One electron on the bare nuclei of C₃H₆Si (SMILES C#CC[SiH3])

The 10 nuclei of C₃H₆Si are fixed by this idealized Z-matrix, in bohr and degrees:
C1
C2 C1 2.25
C3 C2 2.8 C1 180
Si4 C3 3.5 C2 114
H5 C1 2 C2 180
H6 C3 2.05 C2 109 Si4 −120
H7 C3 2.05 C2 109 Si4 120
H8 Si4 2.8 C3 110 C2 180
H9 Si4 2.8 C3 111 C2 −60
H10 Si4 2.8 C3 111 C2 60
One nonrelativistic electron in ℝ³ has H = −½Δ − Σ Zᵢ/rᵢ in atomic units. We enclose the deepest levels of this ion, C₃H₆Si³⁷⁺.

Bounds are rounded outwards (lower ones down, upper ones up). Percentages come from the printed numbers.

Near a nucleus Z, the other 9 attract by Φ + U₁ + U₂ + …, where the multipole Uₗ has the angular mean square (Mₗrˡ)²/(2l+1), so M₁ is the field. Its 1s level should be near e = −Z²/2 − Φ. Distances are shown rounded, but all sums use them unrounded.
Si4: Φ = 6/7.22 + 6/5.30 + 6/3.5 + 1/9.06 + 2×1/4.56 + 3×1/2.8 ≈ 5.299, so e ≈ −103.299. The fields, 0.49 from C3, 0.21 from C2, 0.13 from H8, 0.13 from H9 and 5 more, combine to M₁ = 0.744; M₂ = 0.150 and M₃ = 0.072.

Cutting space into disjoint balls and their exterior, with Neumann conditions, lowers every level. For a nucleus alone in a ball of radius d, the slopes of hydrogen's regular s and p solutions at Zd give floors, in units of Z²: Si (d = 1) has its first two levels above −0.501×196 and −0.127×196; C (d = 0.7) has no level under −0.522×36; H (d = 0.6) has no level under −2.557. In Si4's ball the others attract by at most Σ Z/(distance − 1) ≈ 6/6.22 + 6/4.30 + 6/2.5 + 1/8.06 + 2×1/3.56 + 3×1/1.8, which rounds up to 7.2. The exterior's potential is harmonic, so it is lowest on some ball's surface. For each ball, here are that attraction, the floors under its first two levels, and the floor under the potential on its surface.
ball | others | first | second | surface
C1 | 9.0 | −27.8 | – | −17.6
C2 | 11.2 | −30.0 | – | −19.8
C3 | 11.6 | −30.4 | – | −20.2
Si4 | 7.2 | −105.4 | −32.1 | −21.2
H6 (the worst H) | 11.7 | −14.3 | – | −13.4
So at most one level lies under ρ = −32.1, set by Si4's second level, and the ground energy is at least −105.4, against −722 for the united atom. The balls tried give no ρ a full hartree above the 1s levels of C, so those aren't enclosed.

With that count, Temple's lower bound lies about σ²/(−32.1 − e) under the energy of a trial function with variance σ². A plain 1s has σ² ≈ M₁²/Z² + 9M₂²/2Z⁴ + 45M₃²/Z⁶. The factor 1 + Σ Uₗ(1/(lZ²) + r/((l+1)Z)), over l ≤ L, cancels those multipoles and gains about 9M₁²/4Z⁴ + 15M₂²/2Z⁶ + 525M₃²/8Z⁸.
Si4: σ² ≈ 0.744²/196 + 0.150²/8537 + 0.072²/167323 ≈ 0.0028, and with every remainder bounded it is at most 0.0029, costing 0.0029/71.2 = 4.1×10⁻⁵. Polarizing gains 3.2×10⁻⁵ + 2.2×10⁻⁸ + 2.3×10⁻¹⁰, and leaves σ² ≤ 2.9×10⁻⁶, 4.1×10⁻⁸, 7.8×10⁻⁹ for L = 1, 2, 3.

Temple's and Ritz's bounds take 0.1 s of interval arithmetic. The table has the level's enclosure without polarization, its widths before rounding as L grows, and the best enclosure.
level | near | L=0 | widths at L=1, 2, 3 | best | width/Φ
1 | Si4 | [−103.298874, −103.298834] | 4×10⁻⁸, 6×10⁻¹⁰, 1×10⁻¹⁰ | [−103.298866579, −103.298866578] | 2×10⁻⁸%

To more digits Si4's e is in [−103.2988342, −103.2988341], so level 1 lies between 3.23×10⁻⁵ and 3.25×10⁻⁵ below it. The balls' −105.4 was 2.0% too low.